Proving the ground-state spin of a seven-site cluster with 12 bonds as a site energy varies

The seven sites have one orbital each, and the 12 bonds are 1–2–…–7, 1–3, 1–4, 1–5, 2–4, 2–5 and 4–7. The Hamiltonian is H = −t Σ hᵢⱼ + U Σ nᵢ↑nᵢ↓, where hᵢⱼ = Σσ (c†ᵢσ cⱼσ + h.c.) hops along a bond. Here t = 1 and U = 12, so energies are in units of t.

Let H(λ) be this Hamiltonian with the energy of site 4 lowered by λ. E(S) is the finite model's lowest energy with nine electrons and total spin S. Which spin is lowest at each point of 1.5 ≤ λ ≤ 4?

Lower bounds are rounded down, intervals where the spin is proved are rounded inwards, and those that contain a crossing outwards. Percentages come from the printed intervals.

Values on a grid prove nothing in between, but each E is a minimum of functions linear in λ, and so is concave. It therefore lies above the chord through any two lower bounds, between their points, and below the straight line ⟨H(λ)⟩ of any one trial state, whose slope is that state's occupation of the shifted sites, with a minus sign. The lower bounds below come from verified Cholesky factorizations (the numbers of multiplets are 490 for S = 1/2 and 224 for S = 3/2; 0.6 s in all), and the lines from the lowest state at each point, rounded upwards.

λ | E(1/2) ≥ | line above E(1/2) | E(3/2) ≥ | line above E(3/2) | other spins ≥
1.5 | 16.5443 | 18.8871 − 1.5617λ | 16.4282 | 18.6388 − 1.4736λ | 17.0312
2.5 | 14.9010 | 19.1943 − 1.7172λ | 14.8752 | 18.9571 − 1.6327λ | 15.5853
2.8 | 14.3802 | 19.2915 − 1.7539λ | 14.3785 | 19.0773 − 1.6781λ | 15.1241
3 | 14.0272 | 19.3546 − 1.7757λ | 14.0400 | 19.1599 − 1.7065λ | 14.8076
4 | 12.2074 | 19.6346 − 1.8567λ | 12.2724 | 19.5537 − 1.8202λ | 13.0603

The lines above E(1/2) from λ = 3 and 4 meet at λ ≈ 3.4568, at a height of 13.2164. The nearest rival chord, under E(3/2), is at 13.2326 there and clears both ends too, so S = 1/2 on that whole interval. Between λ = 2.8 and 3, the chord under E(1/2) minus the line 19.0773 − 1.6781λ above E(3/2) goes from 0.00158 to −0.0158, which gives S = 3/2 from 2.8 up to 2.818. Between λ = 3 and 2.8, the chord under E(3/2) minus the line 19.3546 − 1.7757λ above E(1/2) goes from 0.0125 to −0.00414, which gives S = 1/2 from 3 down to 2.850. The points were chosen one at a time, each near the middle of a long stretch that was still open. Using every interval's chords and the lines from its two ends, they decide this much:

point added | proved | share of the range left open
1.5 and 4 | S = 3/2 on (1.5, 1.94); S = 1/2 on (3.67, 4) | 69%
3 | S = 3/2 on (1.5, 2.06); S = 1/2 on (2.94, 4) | 35%
2.5 | S = 3/2 on (1.5, 2.72); S = 1/2 on (2.89, 4) | 6.8%
2.8 | S = 3/2 on (1.5, 2.818); S = 1/2 on (2.834, 4) | 0.64%

The quartet and the doublet cross somewhere in 2.818 ≤ λ ≤ 2.834. At λ = 2.8 their lines' slopes are −1.6781 and −1.7539, so raising λ favours the doublet.